A particle in a convex heptagon

The vertices are A(0, 0), B(6, 0), C(7, 4), D(7, 5), E(5, 6), F(4, 6) and G(1, 4). Bound the lowest eigenvalue λ of the continuum −∇² with hard walls.

Bounds are rounded outwards (lower ones down, upper ones up), and mean energies are rounded up. Gaps and errors come from the printed bounds.

Each side has a linear function d that vanishes on it, and a point's distance from it is d/|∇d|.

side | function | length | value at (4, 3) | length/distance
AB | d₁ = y | 6 | 3 | 2
BC | d₂ = y + 24 − 4x | √17 | 11 | 17/11
CD | d₃ = 7 − x | 1 | 3 | 1/3
DE | d₄ = 17 − x − 2y | √5 | 7 | 5/7
EF | d₅ = 6 − y | 1 | 3 | 1/3
FG | d₆ = 2x + 10 − 3y | √13 | 9 | 13/9
GA | d₇ = 4x − y | √17 | 13 | 17/13

The area is S = 32, the perimeter P = 22.088, and the last column adds up to Q = 7.6785. As 5d₁ + d₂ + 2d₆ = 44, the inradius is R ≤ 44/(5 + √17 + 2√13) ≤ 2.694. With j = 2.4048255… the first zero of J₀, the classical inequalities for convex regions give:

name | inequality | bound
Hersch | λ ≥ (π/2R)² | 0.3399
Makai | λ ≥ (πP/4S)² | 0.2938
Faber–Krahn | λ ≥ πj²/S | 0.5677
Pólya–Szegő | λ ≤ j²Q/2S | 0.6939
Pólya | λ ≤ (πP/2S)² | 1.176

Next, |∇ψ|² = (∂yψ)² + (∂xψ)². The longest chords in these directions are 6×(0, 1) (between F and (4, 0)) and 6×(1, 0) (between G and C). On a chord t×v, the squared derivative along v costs at least π²/t², so λ ≥ π²(1/36 + 1/36) ≥ 0.5483.

Barta's bound is the infimum of −∇²φ/φ for a positive φ. With φ = d₁^0.9 d₂^0.6 d₃^0.4 d₄^0.2 d₅^0.6 d₆^0.4 d₇^0.7 that ratio is

0.09/d₁² + 4.08/d₂² + 0.24/d₃² + 0.8/d₄² + 0.24/d₅² + 3.12/d₆² + 3.57/d₇² − 1.08/(d₁d₂) + 0.72/(d₁d₄) + 1.08/(d₁d₅) + 2.16/(d₁d₆) + 1.26/(d₁d₇) − 1.92/(d₂d₃) − 0.48/(d₂d₄) + 0.72/(d₂d₅) + 5.28/(d₂d₆) + 14.28/(d₂d₇) − 0.16/(d₃d₄) + 0.64/(d₃d₆) + 2.24/(d₃d₇) − 0.48/(d₄d₅) − 0.64/(d₄d₆) + 0.56/(d₄d₇) − 1.44/(d₅d₆) − 0.84/(d₅d₇) − 6.16/(d₆d₇).

Exact Bernstein coefficients on 15 triangles show it to be at least 0.435. At (3.9, 3.1), where d = (3.1, 11.5, 3.1, 6.9, 2.9, 8.5, 12.5), it is 0.4362. This bound is below Faber–Krahn's.

Crouzeix–Raviart elements prove λ₂ ≥ 1.35, so Temple's bound is mean − variance/(1.35 − mean). The trial states are d₁d₂d₃d₄d₅d₆d₇ times a polynomial. The mean energy and variance below belong to the polynomial that is best for Temple, and Rayleigh's upper bound has its own.

degree | terms | mean | variance | Temple | Rayleigh | gap/Rayleigh | time
0 | 1 | 0.9993 | 0.891 | no bound | 0.9993 | – | 10 ms
1 | 3 | 0.7499 | 0.18922 | 0.4345 | 0.7225 | 40% | 9 ms
2 | 6 | 0.7283 | 0.176 | 0.4452 | 0.6683 | 33% | 20 ms
4 | 15 | 0.751401 | 0.146 | 0.5074 | 0.6358 | 20% | 20 ms
6 | 28 | 0.7392 | 0.1162 | 0.5489 | 0.6263 | 12% | 30 ms
8 | 45 | 0.73305 | 0.10171 | 0.5681 | 0.6230 | 8.8% | 50 ms

Lehmann–Goerisch with 881 quintic finite-element functions gives 0.6205053 ≤ λ ≤ 0.6205056. Measured from the latter, Temple's error at degree 8 is about 21 times Rayleigh's. At C, with 166.0°, ψ grows as r^1.08, but these polynomials as r².